Casimir bounds for Cr₄V₄ as a butterfly with four outer sites

Sites 1, 2, 3, 4 are Cr³⁺ (s = 3/2); sites 5, 6, 7, 8 are V⁴⁺ (s = 1/2). H = Σ J Sᵢ·Sⱼ over 13 bonds (model values, cm⁻¹):
J = 20 on 1–5, 1–6, 2–7, 2–8
J = 12 on 1–2
J = 10 on 3–5, 3–7, 4–6, 4–8
J = 8 on 1–3, 1–4, 2–3, 2–4
Bound E₀, the lowest of its 4096 energies, by splitting H into solvable pieces.

Bounds are rounded outwards (lower ones down, upper ones up). Gaps, the slack and its shares come from the printed numbers.

If H is a sum of pieces, E₀ is at least the sum of their lowest eigenvalues. S(A) sums the spins on the sites A, so S(A)² = Σ s(s+1) + 2Σ Sᵢ·Sⱼ. Two such spins of sizes a and b, coupled to c (written a ⊗ b → c), have S(A)·S(B) = [c(c+1) − a(a+1) − b(b+1)]/2. Images are under the 4 symmetries generated by (3 4)(5 6)(7 8) and (1 2)(5 7)(6 8).

Minimizing each bond, E₀ ≥ −12×(3/2)×(3/2 + 1) − 4×8×(3/2)×(3/2 + 1) − 4×20×(1/2)×(3/2 + 1) − 4×10×(1/2)×(3/2 + 1) = −315. That would need S₁·S(2…6) = −3×3.75 − 2×1.25 = −13.75, below its minimum −9.75.

A star is a site with some of its neighbours. A linear program shares the couplings among stars:
  6 S₁·S(2…6) ≥ −6×(3/2)×(11/2 + 1) = −58.5; likewise S₂·S(1,3,4,7,8)
  2 S₁·S(3,4,5,6) ≥ −2×(3/2)×(4 + 1) = −15; likewise S₂·S(3,4,7,8)
  2 S₁·S(5,6) ≥ −2×1×(3/2 + 1) = −5; likewise S₂·S(7,8)
  10 S₅·S(1,3) ≥ −10×(1/2)×(3 + 1) = −20; likewise S₆·S(1,4), S₇·S(2,3) and S₈·S(2,4)
Pairs in several pieces get their full J: 2×6 = 12 on 1–2; 6 + 2 = 8 on 1–3; 10 + 6 + 2×2 = 20 on 1–5 (and pairs equivalent by symmetry). So E₀ ≥ −2×58.5 − 2×15 − 2×5 − 4×20 = −237. No weights do better: ⟨Sᵢ·Sⱼ⟩ = −2.25 on 1–2; −2.5 on 1–3, 1–4, 2–3, 2–4; −1.25 on 1–5, 1–6, 2–7, 2–8; −0.75 on 3–5, 3–7, 4–6, 4–8 obeys all such inequalities at this energy. But it makes S(1,2,3)² = 11.25 + 2×(−2.25 − 2×2.5) = −3.25, below its minimum 0.75.

Adding triangles:
  10 S₁·S(5,6) ≥ −10×1×(3/2 + 1) = −25; likewise S₂·S(7,8)
  3 S(1,2,3)² ≥ 3×(1/2)×(3/2) = 2.25; likewise S(1,2,4)²
  S(1,3,5)² ≥ (1/2)×(3/2) = 0.75; likewise S(1,4,6)², S(2,3,7)² and S(2,4,8)²
  8 S₅·S(1,3) ≥ −8×(1/2)×(3 + 1) = −16; likewise S₆·S(1,4), S₇·S(2,3) and S₈·S(2,4)
Pairs in several pieces get their full J: 2×6 = 12 on 1–2; 6 + 2 = 8 on 1–3; 10 + 8 + 2 = 20 on 1–5; 8 + 2 = 10 on 3–5 (and pairs equivalent by symmetry). Subtract the squares' s(s+1) terms, 26×3.75 + 4×0.75 = 100.5. So E₀ ≥ −2×25 + 2×2.25 + 4×0.75 − 4×16 − 100.5 = −207. Bicliques such as S(1,2)·S(3,4) gain nothing.

S(A)², S(B)² and S(A)·S(B) commute, so mixed pieces are solvable too, bonded or not:
  3.3 S(3,4)·S(1,2,5,6,7,8) − 0.4 S(3,4)² + 3.4 S(1,2,5,6,7,8)² is least at 3 ⊗ 1 → 2: 3.3×(−4) − 0.4×12 + 3.4×2 = −11.2
  2.6 S(1,3,4)·S(2,7,8) + 0.2 S(1,3,4)² + 4.6 S(2,7,8)² is least at 5/2 ⊗ 1/2 → 2: 2.6×(−1.75) + 0.2×8.75 + 4.6×0.75 = 0.65 [2 images]
  −4 S₅·S(2,4,6,8) + 0.5 S(2,4,6,8)² is least at 1/2 ⊗ 2 → 5/2: −4×1 + 0.5×6 = −1 [4 images]
  1.4 S₅·S(1,3,7) + 0.15 S(1,3,7)² is least at 1/2 ⊗ 3/2 → 1: 1.4×(−1.25) + 0.15×3.75 = −1.1875 [4 images]
  −1.9 S₅·S(2,4,6) + 0.2 S(2,4,6)² is least at 1/2 ⊗ 3/2 → 2: −1.9×0.75 + 0.2×3.75 = −0.675 [4 images]
  −2.1 S₅·S(2,6,7) + 0.3 S(2,6,7)² is least at 1/2 ⊗ 3/2 → 2: −2.1×0.75 + 0.3×3.75 = −0.45 [4 images]
  −3.7 S₅·S(2,7) + 0.5 S(2,7)² is least at 1/2 ⊗ 1 → 3/2: −3.7×0.5 + 0.5×2 = −0.85 [4 images]
Pairs in several pieces get their full J: 6.8 + 2×2.6 = 12 on 1–2; 3.3 + 2.6 + 1 + 2×0.4 + 0.3 = 8 on 1–3; 9.2 + 6.8 + 1.4 + 2×1 + 0.6 = 20 on 1–5; 6.8 + 2.6 + 1 + 0.6 + 0.4 + 0.3 − 1.9 − 2.1 − 3.7 − 4 = 0 on 1–7; 2×0.4 − 0.8 = 0 on 3–4; 3.3 + 2.6 + 1.4 + 2×1 + 0.4 + 0.3 = 10 on 3–5; 3.3 + 2.6 − 1.9 − 4 = 0 on 3–6; 9.2 + 6.8 − 2×1.9 − 2×2.1 − 2×4 = 0 on 5–6; 6.8 + 2×1.4 + 2×1 − 2×2.1 − 2×3.7 = 0 on 5–7; 6.8 + 2×0.6 − 2×4 = 0 on 5–8 (and pairs equivalent by symmetry). Subtract the squares' s(s+1) terms, 26.4×3.75 + 41.8×0.75 = 130.35. So E₀ ≥ −11.2 + 2×0.65 − 4×1 − 4×1.1875 − 4×0.675 − 4×0.45 − 4×0.85 − 130.35 = −156.9.

Any state's mean energy bounds E₀ from above. A collinear state with 2, 5, 6 down frustrates 1–3, 1–4, 3–7, 4–8 and gives −27 − 2×18 − 4×15 − 2×7.5 + 2×7.5 + 2×18 = −87. In a coupled state Sᵢ acts as gᵢS(A) (projection theorem), with g = 1 at first. Joining A to B adds the energy K times the product S(A)·S(B), where K = Σ J gᵢgⱼ over the bonds between them:
  Align S(1,7,8) to 5/2: g = 1/5 for s = 1/2 and 3/5 for s = 3/2.
  Align S(2,5,6) to 5/2: g = 1/5 for s = 1/2 and 3/5 for s = 3/2.
  Align S(3,4) to 3: g = 1/2.
  S(1,7,8) with S(2,5,6), 5/2 ⊗ 5/2 → 1: product (2 − 8.75 − 8.75)/2 = −7.75, K = 12×(3/5)×(3/5) + 4×20×(1/5)×(3/5) = 13.92, energy −107.88; g scales by 1/2 and 1/2.
  S(1,2,5,6,7,8) with S(3,4), 1 ⊗ 3 → 2: product (6 − 2 − 12)/2 = −4, K = 4×8×(3/10)×(1/2) + 4×10×(1/10)×(1/2) = 6.8, energy −27.2.
So E₀ ≤ −107.88 − 27.2 = −135.08, with S = 2.

method | certified E₀ | relative gap to −143.34
13 bonds | ≥ −315.00 | 120%
+ 78 stars | ≥ −237.00 | 65%
+ 6 triangles | ≥ −207.00 | 44%
+ 5 bicliques | ≥ −207.00 | 44%
23 pieces as above | ≥ −156.90 | 9.5%
best mixed pieces found (0.1 s) | ≥ −156.06 | 8.9%
SDP, ⟨O†O⟩ ≥ 0 for O linear in the spins (10 moments, <0.1 s) | ≥ −203.69 | 42%
SDP, O quadratic (100 moments, 0.1 s) | ≥ −146.78 | 2.4%
collinear | ≤ −87.00 | 39%
coupled | ≤ −135.08 | 5.8%
diagonalization (blocks ≤ 152, <0.1 s) | −143.35 to −143.34 | 0

Uncertified ⟨Sᵢ·Sⱼ⟩, averaged over images, in the ground state (coupled state in brackets): −1.60 (−2.79) on 1–2, −1.06 (−0.60) on 1–3, −1.13 (−0.93) on 1–5, −0.0003 (−0.20) on 3–5. The last split's slack, −143.34 + 156.9 = 13.56, divides among its pieces by how far their means in that state (from unrounded correlations) exceed their minima:
piece | mean | minimum | share with images
−4 S₅·S(2,4,6,8) + 0.5 S(2,4,6,8)² | 0.04 | −1 | 31%
−3.7 S₅·S(2,7) + 0.5 S(2,7)² | −0.18 | −0.85 | 20%
−1.9 S₅·S(2,4,6) + 0.2 S(2,4,6)² | −0.19 | −0.675 | 14%
1.4 S₅·S(1,3,7) + 0.15 S(1,3,7)² | −0.77 | −1.1875 | 12%
2.6 S(1,3,4)·S(2,7,8) + 0.2 S(1,3,4)² + 4.6 S(2,7,8)² | 1.46 | 0.65 | 12%
−2.1 S₅·S(2,6,7) + 0.3 S(2,6,7)² | −0.15 | −0.45 | 9%
3.3 S(3,4)·S(1,2,5,6,7,8) − 0.4 S(3,4)² + 3.4 S(1,2,5,6,7,8)² | −10.94 | −11.2 | 2%

Diagonalization finds S = 2 for the ground state. It puts other total spins, led by 1, above −140.49, so at least 2.85 cm⁻¹ higher.